Temple's bound for an excited level of H₆⁵⁺ as a trigonal antiprism

Nuclei 1–3 (charge 1) are at height z = 1.2, 1.8 from the z axis, at azimuths 0°, 120° and 240°; nuclei 4–6 (charge 1) are at height z = −1.2, 1.8 from the z axis, at azimuths 60°, 180° and 300°. They are held fixed. An electron in ℝ³, at distances r₁, …, r₆ from them, has H = −½Δ − 1/r₁ − … − 1/r₆ in atomic units. We enclose the lowest level E that transforms like z under D₃d, about the centroid, from a trial function's mean ⟨H⟩ and variance σ².

Bounds are rounded outwards (lower ones down, upper ones up), and gaps come from the printed numbers. Each basis's ⟨H⟩ and Eckart's numerator are rounded up, and ρ and Eckart's denominator down.

The point group D₃d makes all 6 sites equivalent. The distances, which the sums use unrounded, are
site | to 1 | to 2 | to 3 | to 4 | to 5 | to 6 | others' charge/distance, summed
1 | 0 | 3.12 | 3.12 | 3 | 4.33 | 3 | 1.54

All trial functions below have E's symmetry. If ρ is at most the next level of that symmetry, then ⟨(H−E)(H−ρ)⟩ ≥ 0, so E ≥ ⟨H⟩ − σ²/(ρ − ⟨H⟩) once ⟨H⟩ < ρ. Birman–Schwinger with N Sturmian shells on each of the 6 sites and a bounded tail certifies these floors under the first three such levels:
N | lowest | second | third | time
2 | −3.56 | −2.43 | −2.35 | 30 ms
4 | −2.18 | −1.48 | −1.21 | 20 ms
6 | −2.04 | −1.23 | −1.12 | 40 ms
8 | −2.02 | −1.18 | −1.11 | 80 ms
12 | −2.01 | −1.17 | −1.11 | 0.3 s
19 | −2.001 | −1.162 | −1.107 | 8.8 s
So take ρ = −1.17.

As a first trial function u, add up
3e^(−0.15rᵢ²) + 10e^(−0.8rᵢ²) + 4e^(−5rᵢ²) for i = 1–3, and its negative for i = 4–6.
With T = −½Δ and V = T − H, normalized u has ⟨T⟩ = 0.750, ⟨V⟩ = 2.663, ‖Tu‖² = 1.527, 2⟨Tu,Vu⟩ = 5.906 and ⟨V²⟩ = 8.403. So ⟨H⟩ is in [−1.913, −1.912] and σ² = ‖Hu‖² − ⟨H⟩² ≈ 1.527 − 5.906 + 8.403 − 3.657, from unrounded integrals, is at most 0.367, which gives E ≥ −1.913 − 0.367/0.742 ≥ −2.41.

Now give each site Gaussians with exponents 0.015×2.5ʲ, j = 0–32 for s, 0–16 for p, 0–7 for d and 2–5 for f, and keep their combinations of that symmetry; the interval integrals take 17 s. Temple uses the Ritz vector, and Lehmann's bound is Temple's maximized over the basis, which grows in j or in angular momentum, whichever gives the smaller σ². The split is the percentage of σ² within 0.1 of a site, from 0.1 to 1, and beyond 1 (uncertified).
basis | size | ⟨H⟩ | σ² ≤ | split | Temple | Lehmann | its gap/(−E)
s, j≤4 | 5 | −1.903 | 0.439 | 36/48/16 | −2.51 | −2.23 | 16%
s, j≤7 | 8 | −1.941 | 0.261 | 70/13/17 | −2.28 | −2.16 | 11%
s, j≤11 | 12 | −1.942 | 0.0925 | 42/11/47 | −2.07 | −2.05 | 5.4%
sp, j≤11 | 36 | −1.9968 | 0.0433 | 82/5/13 | −2.050 | −2.021 | 1.2%
sp, j≤16 | 51 | −1.99686 | 0.0120 | 33/19/48 | −2.0114 | −2.0063 | 0.47%
spd, j≤16 | 75 | −1.99917 | 0.00398 | 90/3/7 | −2.0040 | −2.0031 | 0.20%
spd, j≤21 | 80 | −1.999173 | 0.000771 | 51/14/35 | −2.00011 | −1.99993 | 0.038%
spdf, j≤21 | 96 | −1.999236 | 0.000398 | 93/2/5 | −1.99972 | −1.99969 | 0.023%
spdf, j≤26 | 101 | −1.9992368 | 6.81×10⁻⁵ | 58/15/27 | −1.999319 | −1.999304 | 0.0034%
spdf, j≤32 | 107 | −1.9992368 | 3.40×10⁻⁵ | 16/30/54 | −1.999278 | −1.999263 | 0.0013%
In the last row Temple's bound is 3.40×10⁻⁵/0.829 ≈ 4.1×10⁻⁵ under ⟨H⟩, and beats the Sturmian floor −2.001.

Raising the top exponent from 3.4×10⁶ to 3.3×10⁸ divides σ² by 5.8 and lifts Temple's bound by 0.00040, while the unrounded ⟨H⟩ moves by less than 10⁻⁹. In the row sp, j≤11, Lehmann's vector cuts Temple's error, measured from −1.9992368, 2.3-fold although only 65% of it is the wanted state; 33% is the last row's second Ritz state, at −1.16.

Leaving out some of the 107 functions moves the two unrounded bounds as follows:
left out | ⟨H⟩ rises by | Lehmann falls by
j>11 | 3.7×10⁻⁶ | 0.012
exponents up to 0.0375 | 3.7×10⁻⁷ | 7.5×10⁻⁷
p | 0.0019 | 0.0038
d | 0.00099 | 0.0019
f | 6.3×10⁻⁵ | 0.00023

The second level's floor from N = 2, −2.43, is under E itself and can't serve as ρ. With ρ = −1.48 from N = 4, Temple's last gap would be 6.5×10⁻⁵ in place of 4.1×10⁻⁵. Lehmann's method with two levels under ρ = −1.11 gives E ≥ −1.999261. Its floor for the second level of this symmetry, with the second Ritz value, puts that level in [−1.1609, −1.1595], which is [0.8383, 0.8398] above E. By Eckart's inequality, at most (⟨H⟩ − E)/(ρ − E) ≤ 2.5×10⁻⁵/0.829 ≤ 3.1×10⁻⁵ of the last Ritz vector's squared norm lies outside the true state. Altogether −1.999261 ≤ E ≤ −1.9992368.